Sturmian bounds for HeH₈⁹⁺ as a capped square antiprism

Nuclei 1–4 (charge 1) are at height z = 0.3, 0.42 from the z axis, at azimuths 0°, 90°, 180° and 270°; nuclei 5–8 (charge 1) are at height z = −0.3, 0.42 from the z axis, at azimuths 45°, 135°, 225° and 315°; nucleus 9 (charge 2) is at (0,0,0.9). They are held fixed. An electron in ℝ³, at distances r₁, …, r₉ from them, has H = −½Δ − 1/r₁ − … − 1/r₈ − 2/r₉ in atomic units. We enclose its ground energy E.

Bounds are rounded outwards (lower ones down, upper ones up), and the ratios Mv/v up for E's lower bound and down for its upper one. Gaps and percentages of −E come from the printed bounds.

The point group C₄v makes the sites within {1–4} and {5–8} equivalent. The table gives the distances Rᵢⱼ, the potential of the other charges Zⱼ, and ⟨H⟩ (rounded up) in each nucleus's own 1s orbital. Distances, overlaps and matrices are shown rounded, but used unrounded.
site | to 1–4 | to 5–8 | to 9 | Σ Zⱼ/Rᵢⱼ | 1s energy
1 | 0.594 (×2), 0.84 | 0.681 (×2), 0.981 (×2) | 0.732 | 12.3 | −7.79
5 | 0.681 (×2), 0.981 (×2) | 0.594 (×2), 0.84 | 1.27 | 11.1 | −7.44
9 | 0.732 (×4) | 1.27 (×4) | – | 8.61 | −9.81
Site 9 gives E ≤ −9.81, and merging all 10 units of charge gives E ≥ −50.

In the inner product of −½Δ + k²/2, k/rᵢ = Σₙ Pᵢₙ/n, where Pᵢₙ projects on the n² Sturmians of shell n about site i (hydrogen orbitals, all with exponent k). So H ≥ −k²/2 exactly when K = Σ ZᵢPᵢₙ/n is at most k (Birman–Schwinger). Past shell N, replacing 1/n by 1/(N+1) raises K and gives a lower bound on E, while replacing it by 0 gives an upper bound. As Σₙ Pᵢₙ = 1, either leaves a finite matrix.

For N = 1, K ≤ 5 + ½Σ ZᵢPᵢ₁, and that sum's nonzero eigenvalues are those of Mᵢⱼ = S(Rᵢⱼ)Zⱼ, with the overlap S(R) = (1+kR)e^(−kR). For a positive v, the top one lies between the least and greatest (Mv)ᵢ/vᵢ (Collatz–Wielandt). At k = 6.1, S(0.594) = 0.123, S(0.681) = 0.081, S(0.732) = 0.063, S(0.84) = 0.036, S(0.981) = 0.018 and S(1.27) = 0.0038. Here are M, with its columns summed over equivalent sites, and a v:
M | 1–4 | 5–8 | 9 | v | Mv/v
1 | 1.283 | 0.197 | 0.125 | 1 | 1.732
5 | 0.197 | 1.283 | 0.008 | 1 | 1.496
9 | 0.251 | 0.015 | 2 | 2 | 2.133
So K ≤ 5 + 2.133/2 ≤ 6.1, and E ≥ −18.605.
For the upper bound, K ≥ Σ ZᵢPᵢ₁. At k = 3.35, S(0.594) = 0.409, S(0.681) = 0.335, S(0.732) = 0.297, S(0.84) = 0.229, S(0.981) = 0.160 and S(1.27) = 0.074. Here are M, with its columns summed over equivalent sites, and a v:
M | 1–4 | 5–8 | 9 | v | Mv/v
1 | 2.046 | 0.991 | 0.594 | 4 | 3.383
5 | 0.991 | 2.046 | 0.149 | 3 | 3.566
9 | 1.188 | 0.297 | 2 | 4 | 3.410
So K reaches 3.383 ≥ 3.35, and E ≤ −5.61125.

More shells, with k tuned, give these bounds in interval arithmetic. Only functions invariant under C₄v are needed, as the ground state is positive.
N | functions | tail 10/(N+1) | lower | upper | gap/(−E) | time
1 | 3 | 5 | −18.2 | −5.7 | 98% | 20 ms
2 | 11 | 10/3 | −13.4 | −9.8 | 28% | 10 ms
3 | 26 | 5/2 | −12.90 | −12.11 | 6.2% | 10 ms
4 | 50 | 2 | −12.84 | −12.69 | 1.2% | 10 ms
6 | 136 | 10/7 | −12.814 | −12.784 | 0.23% | 30 ms
8 | 286 | 10/9 | −12.808 | −12.793 | 0.12% | 50 ms
12 | 852 | 10/13 | −12.8041 | −12.7989 | 0.041% | 0.6 s
16 | 1892 | 10/17 | −12.8032 | −12.8008 | 0.019% | 3.5 s
From N = 8 to 16 the gap falls like N^−2.6. The upper bound passes site 9's −9.81 by N = 3. An uncertified Ritz calculation in 432 Gaussians gives −12.8020.

A cut only misprices the weight beyond it. Here, uncertified, are the N = 16 trial state's weights ⟨Pᵢₙ⟩ in percent, the Gaussians' ⟨1/rᵢ⟩ = −∂E/∂Zᵢ, and the same derivative of the N = 2 lower bound.
site | n=1 | 2 | 3 | 4 | 5 | n>5 | ⟨1/rᵢ⟩ | at N=2
1 | 24.7 | 47.0 | 24.9 | 2.1 | 0.6 | 0.7 | 1.81 | 1.93
5 | 12.6 | 35.9 | 36.3 | 11.9 | 1.8 | 1.5 | 1.46 | 1.60
9 | 14.4 | 30.5 | 35.5 | 15.9 | 2.6 | 1.1 | 1.46 | 2.03
So ⟨−½Δ⟩ ≈ −12.80 + 4×1.81 + 4×1.46 + 2×1.46 ≈ 3.2. Cutting only some sites from 12 shells to 2 drops the lower bound from −12.81 to −13.08 for {5–8} (2.1% of −E), −12.95 for {9} (1.1%) and −12.87 for {1–4} (0.47%).

Multiplying every length by t, at N = 12, with the nuclear repulsion U ≥ 55.35/t:
t | E | gap/(−E) | E + U at least
0.25 | [−30.1962, −30.1930] | 0.011% | 191
0.5 | [−20.6636, −20.6592] | 0.021% | 90.0
0.75 | [−15.7798, −15.7749] | 0.031% | 58.0
1 | [−12.8041, −12.7989] | 0.041% | 42.5
1.25 | [−10.7951, −10.7893] | 0.054% | 33.4
1.5 | [−9.3448, −9.3384] | 0.069% | 27.5
2 | [−7.3879, −7.3793] | 0.12% | 20.2
E rises with t (Lieb–Simon), so each row's lower bound holds out to the next, starting from −50 at t = 0. That keeps E + U above He⁺'s −2 for all t ≤ 2.